Can H₈⁷⁺ as a piece of the diamond lattice hold together at any size?

Nuclei 1–8, each of charge 1, are fixed at (0,1,3), (1,0,2), (1,2,0), (2,1,1), (3,2,2), (4,1,3), (4,3,1) and (5,2,0), in units of a/√3. An electron in ℝ³, at distances r₁, …, r₈ from them, has H = −½Δ − 1/r₁ − … − 1/r₈ in atomic units. Does its ground energy E(a), plus the nuclear repulsion, ever fall below hydrogen's −0.5? If the charges are multiplied by t, below which t* does some size fall under the scaled atom's −0.5t²?

Bounds are rounded outwards (lower ones down, upper ones up), with coefficients of −1/a² rounded up and sizes after "up to" rounded down. The gap comes from the printed bounds.

The point group Ci makes the sites within {1,8}, {2,7}, {3,6} and {4,5} equivalent. The repulsion is u/a with u = 7/1 + 8/1.63 + 6/1.91 + 2/2.31 + 2/2.52 + 2/2.83 + 1/3.42, which with exact distances is between 17.6 and 17.7. So H₈⁷⁺ can be bound only where B = a(−0.5 − E) exceeds u.

Large a. For any vector field F, ‖∇ψ + Fψ‖² ≥ 0 shows that E is above the least value of W = potential + ½div F − ½F². Take F radial, of size Z(1 − r²/(0.5a)²), within 0.5a of each nucleus Z, and zero elsewhere. There the other charges Z′, at distances xa, attract by at most Φ/a + Gr/a², with Φ = Σ Z′/x and G = Σ Z′/(x(x − 0.5)). So W ≥ −Z²/2 − Φ/a − Gr/a² + (Z²r²/2 − 2Zr)/(0.5a)². Minimizing over r leaves −Z²/2 − Φ/a − (2 + 0.25G/Z)²/(0.5a²). Outside, W is harmonic, and it jumps up on leaving a sphere, so it is no lower. With exact distances and Φ and G rounded up, E is above the least of these:
site 1: Φ = 1/1 + 1/1.63 + 2/1.91 + 1/2.31 + 1/2.83 + 1/3.42 ≈ 3.74 and G = 1/(1×0.5) + 1/(1.63×1.13) + 2/(1.91×1.41) + 1/(2.31×1.81) + 1/(2.83×2.33) + 1/(3.42×2.92) ≈ 3.78, giving −0.5 − 3.74/a − 17.4/a²;
site 2: Φ = 2/1 + 2/1.63 + 1/1.91 + 1/2.52 + 1/2.83 ≈ 4.5 and G = 2/(1×0.5) + 2/(1.63×1.13) + 1/(1.91×1.41) + 1/(2.52×2.02) + 1/(2.83×2.33) ≈ 5.8, giving −0.5 − 4.5/a − 23.9/a²;
site 3: Φ = 1/1 + 2/1.63 + 2/1.91 + 1/2.31 + 1/2.52 ≈ 4.1 and G = 1/(1×0.5) + 2/(1.63×1.13) + 2/(1.91×1.41) + 1/(2.31×1.81) + 1/(2.52×2.02) ≈ 4.26, giving −0.5 − 4.1/a − 18.8/a²;
site 4: Φ = 3/1 + 3/1.63 + 1/1.91 ≈ 5.36 and G = 3/(1×0.5) + 3/(1.63×1.13) + 1/(1.91×1.41) ≈ 8, giving −0.5 − 5.36/a − 32/a².

Small a. E rises with a (Lieb–Simon) from the united atom's −32, so B ≤ u up to a = 17.6/31.5 ≥ 0.55. Birman–Schwinger floors carry that on. They keep 2 shells of Sturmians a site, and overstate the attraction by giving all later shells the next one's strength, 1/3:
E(0.55) ≥ −9.36 covers a ≤ 17.6/8.86, so up to 1.9.
E(1.9) ≥ −5.63 covers a ≤ 17.6/5.13, so up to 3.4.
From 3.4 on, the large-a formula gives B ≤ 14.8 ≤ 17.6. So no size of this H₈⁷⁺ is bound. With 1 shell the steps only get to 1.8. It takes 2 steps with 2 shells (30 ms) and 2 steps with 3 shells (60 ms).

Charges times t, at size a/t, have t² times the energy and t³ times the repulsion, so t* = sup B/u. (Below it the cluster beats one atom and bare nuclei, though it may still break up in other ways.) The floors below use 8 shells, or where starred Neumann bracketing with a sphere around each nucleus. Between rows E rises, and a²E lies above its chord, being a minimum of functions linear in a. That gives a ceiling on B throughout the stretch from the row before. The last column, from Gaussians, is uncertified.
a | E ≥ | B ≤ | B ≤, throughout | B ≈
0.5 | −9.581 | 4.55 | 4.80 | 4.54
1 | −5.753 | 5.26 | 5.26 | 5.25
1.5 | −4.182 | 5.53 | 5.53 | 5.51
2 | −3.320 | 5.64 | 5.64 | 5.61
2.5 | −2.778 | 5.70 | 5.70 | 5.64
3 | −2.410 | 5.73 | 5.74 | 5.64
4 | −1.965 | 5.86 | 5.87 | 5.57
5 | −1.751 | 6.26 | 6.26 | 5.50
6 | −1.657 | 6.95 | 6.95 | 5.44
8 | −1.590* | 8.72 | 8.72 | 5.38
10 | −1.326* | 8.26 | 8.72 | 5.37
Beyond 10, the large-a formula gives B ≤ 8.56. At a = 2 a Sturmian trial function has E ≤ −3.282, so B reaches 5.56. The ceiling 8.72 comes from 8 ≤ a ≤ 10, where B is really about 5.37, so most of the slack there is in the floors. So 5.56/17.7 ≤ t* ≤ 8.72/17.6, or t* is in [0.314, 0.496], a gap of 58% of the lower end.